Ground-state energy of a 4:1 mixture of parallel dipoles with Z = 3 and 4 in 2 dimensions

Classical parallel dipoles of the species P and Q, with moments Z = 3 and 4, fill a plane in the proportions 4:1. The pair energy is Z_i Z_j/r³. The dipoles are normal to the plane, and there is one per unit area on average. Bound E₀, the infimum of the energy per formula unit P₄Q over all periodic arrangements, with any cell.

Bounds are rounded outwards (lower ones down, upper ones up). Gaps and other differences come from the printed bounds.

Write 1/r³ = (2/√π) ∫ √τ exp(−τr²) dτ. Each Gaussian is nonnegative and so is its transform, so it contributes at least the larger of 0 and ½[(256/5)π/τ − 52], from the mean density and ΣZ² = 52. They cross at τ = (64/65)π. Integrating gives Onsager's smearing bound, E₀ ≥ (4π/3) × 52 × (64/65)^(3/2) ≥ 212.8.

A crystal with the energy ε per particle at density 1 has ερ^(3/2) at density ρ. Coexisting crystals at equal pressure then have the mean energy ⟨ε^(2/5)⟩^(5/2), so the table gives ε^(2/5). It has the pure crystals and the best compounds tried (overall or for this composition), whose free parameters are tuned within a range.
formula | structure type | if unmixed | change | value, at most
P | triangular | – | – | 4.3742072
Q | triangular | – | – | 5.5061791
PQ₂ | centred honeycomb | 5.1288551 | −0.00010 | 5.1287512
PQ₂ | double rows (b/a = 5.09) | 5.1288551 | 0.0010 | 5.1298571
P₂Q | centred honeycomb | 4.7515312 | −0.00070 | 4.7508308
P₃Q | centred kagome | 4.6572002 | 0.00074 | 4.6579445
P₄Q | squares in squares | 4.6006016 | 0.036 | 4.6370147
The lowest combination with the right composition is 2 P + P₂Q, with E ≤ 226.939. Here P₂Q is p6mm with a = 1.891, Q at (0, 0), P at (1/3, 2/3).

More generally, replace each pair energy by a smooth h_ij(r) that is no larger. If the matrix of Fourier transforms ĥ_ij(k) is positive semidefinite, the sum of h over all pairs and self-pairs is a sum of squares over k, so keeping k = 0 alone gives E₀ ≥ [Σ n_i n_j ĥ_ij(0)/5 − Σ n_i h_ii(0)]/2, where n = 4, 1. A semidefinite program takes h_ij as a Gaussian-smoothed pair energy plus a polynomial in r² times a Gaussian, and interval arithmetic verifies it. Its dual is the relaxed optimum, a set of neighbour shells (uncertified, and counted only above 0.02 neighbours) that no crystal need have. The table has the nearest shell of each kind of pair. Gaps are relative to the size of the upper bound.
method | P around P | Q around P | Q around Q | lower bound | gap | seconds (per Gaussian width)
Gaussians | – | – | – | 212.8 | 6.2% | –
degree 3 | 4.64 at 1.06 | 1.61 at 1.12 | – | 226.337 | 0.27% | 0.4
degree 7 | 4.33 at 1.05 | 1.6 at 1.11 | – | 226.764 | 0.077% | 0.5
degree 15 | 4.33 at 1.05 | 1.59 at 1.11 | 3.36 at 2.24 | 226.807 | 0.058% | 0.9
degree 25 | 4.33 at 1.05 | 1.59 at 1.11 | 3.48 at 2.23 | 226.808 | 0.058% | 2.1
So 226.808 ≤ E₀ ≤ 226.939. For comparison, P has 6 P around P at 1.05; P₂Q has 3 P around P at 1.09, 3 Q around P at 1.09 and 6 Q around Q at 1.89.

Do the species mix? For one species with Z = 1 at density 1, the same method proves an energy ε of at least 4.4463725 per particle. By scaling, a fully separated state, whatever its crystals, has E ≥ 5[Σ n (Z²ε)^(2/5)/5]^(5/2) ≥ 226.989, and the pure crystals above give E ≤ 226.990. The combination above is lower, so mixing saves between 0.05 and 0.182 per formula unit.